Barta's rule for spinless fermions on a wheel with six spokes

The bonds ⟨ij⟩ are 1–2, 1–6, 1–7, 2–3, 2–7, 3–4, 3–7, 4–5, 4–7, 5–6, 5–7, 6–7. N fermions have H = Σ [V nᵢnⱼ − t(cᵢ†cⱼ + cⱼ†cᵢ)]. Does Barta's rule, that E₀ ≥ min Hψ/ψ for positive ψ, apply to the lowest level E₀ of the sector named? Enclose that level.
  (a) N = 5; t = −2 on 1–2, 1–6, 2–3, 3–4, 4–5, 5–6 and −1 elsewhere; V = −1 on 1–2, 1–6, 2–3, 3–4, 4–5, 5–6 and 4 elsewhere; odd under the site swap (1 2)(3 6)(4 5) and odd under the site swap (1 4)(2 5)(3 6)
  (b) N = 5; t = 2; V = 3 on 1–2, 1–6, 2–3, 3–4, 4–5, 5–6 and −2 elsewhere; even under the site swap (1 2)(3 6)(4 5) and even under the site swap (1 4)(2 5)(3 6)

Bounds are rounded outwards (lower ones down, upper ones up). Percentages come from the rounded numbers as printed.

(a) Label each site by its occupation, and order the creation operators by site. A symmetry relabels them, and reordering gives a sign. The amplitudes (with their weights) are ψ₁ on 1111100 (2), ψ₂ on 1111010 (4), ψ₃ on 1111001 (4), ψ₄ on 1110101 (4). Configurations unrelated to these vanish in this sector. The weight w counts the configurations that share an amplitude, up to a sign. H is symmetric for the squared norm Σ wψ², and ⟨H⟩ = Σ wψ(Hψ)/Σ wψ². Now
  (Hψ)₁ = −4ψ₁ + 4ψ₂ + 2ψ₃ − 2ψ₄
  (Hψ)₂ = 2ψ₁ − 6ψ₂ + ψ₃ − ψ₄
  (Hψ)₃ = ψ₁ + ψ₂ + 13ψ₃ + 2ψ₄
  (Hψ)₄ = −ψ₁ − ψ₂ + 2ψ₃ + 14ψ₄
The rule needs every off-diagonal element of H to be negative or zero. Around ψ₂ → ψ₁ → ψ₃ → ψ₂ the elements are 2, 2, 1. An odd number are positive, and changing the signs of amplitudes keeps the elements' product. So they cannot all be made negative, and the rule does not apply.

For an upper bound, ψ = (1, −1, 0, 0) has Hψ = (−8, 8, 0, 0) and ⟨H⟩ = (−16 − 32)/(2 + 4) = −8. Yet (2, 1, 3, 1) goes to (0, 0, 44, 17), from which the rule would give the false E₀ ≥ 0.

Making every off-diagonal element negative can only lower E₀, as replacing ψ by |ψ| shows, and then the rule holds. That matrix maps (9, 9, 1, 1) to (−76, −74, −7, −6), so E₀ ≥ −76/9 ≥ −8.4445. Completing squares keeps the signs:
  ⟨ψ|H + 8|ψ⟩ = 2(2ψ₁ + 2ψ₂ + ψ₃ − ψ₄)² + (2/41)(41ψ₃ + 5ψ₄)² + (3476/41)ψ₄² ≥ 0,
so E₀ ≥ −8. The bounds meet, so E₀ = −8.

(b) The amplitudes (with their weights) are ψ₁ on 1111100 (2), ψ₂ on 1111010 (4), ψ₃ on 1111001 (4), ψ₄ on 1110101 (4), ψ₅ on 1110011 (2), ψ₆ on 1101101 (1), ψ₇ on 1011011 (2). Now
  (Hψ)₁ = 12ψ₁ − 4ψ₂ − 4ψ₃ + 4ψ₄ − 2ψ₆
  (Hψ)₂ = −2ψ₁ + 10ψ₂ − 2ψ₃ − 2ψ₄ + 2ψ₅ + 2ψ₇
  (Hψ)₃ = −2ψ₁ − 2ψ₂ + ψ₃ − 2ψ₄
  (Hψ)₄ = 2ψ₁ − 2ψ₂ − 2ψ₃ − 2ψ₄ − 2ψ₅ − 2ψ₆ − 2ψ₇
  (Hψ)₅ = 4ψ₂ − 4ψ₄ + ψ₅
  (Hψ)₆ = −4ψ₁ − 8ψ₄ − 2ψ₆
  (Hψ)₇ = 4ψ₂ − 4ψ₄ − 2ψ₇
Around ψ₂ → ψ₁ → ψ₄ → ψ₂ the elements are −2, 4, −2, so again the rule does not apply.

For an upper bound, ψ = (0, 0, 1, 4, 2, 6, 3) has Hψ = (0, 0, −7, −32, −14, −44, −22) and ⟨H⟩ = (−28 − 512 − 56 − 264 − 132)/(4 + 64 + 8 + 36 + 18) = −496/65 ≤ −7.6307.

With its off-diagonal elements made negative, H maps (4, 3, 3, 9, 5, 12, 7) to (−36, −26, −29, −86, −43, −112, −62), so E₀ ≥ −29/3 ≥ −9.6667. Better,
  ⟨ψ|H + 8|ψ⟩ = (2/3)(−2ψ₁ − 4ψ₄ + 3ψ₆)² + (4/3)(2ψ₂ − 2ψ₄ + 3ψ₇)² + (2/9)(4ψ₂ − 4ψ₄ + 9ψ₅)² + (8/45)(3ψ₁ + ψ₂ − 9ψ₃ + 5ψ₄)² + (4/135)(−4ψ₁ − 8ψ₂ + 27ψ₃)² + (16/2781)(−16ψ₁ + 103ψ₂)² + (3480/103)ψ₁² ≥ 0,
so E₀ ≥ −8.

Hence −8 ≤ E₀ ≤ −7.6307, a gap of 6.6% of the trial energy's depth below the best unsymmetrized configuration (at −2). Numerically (uncertified) E₀ ≈ −7.6433, so the lower bound has 97% of the slack.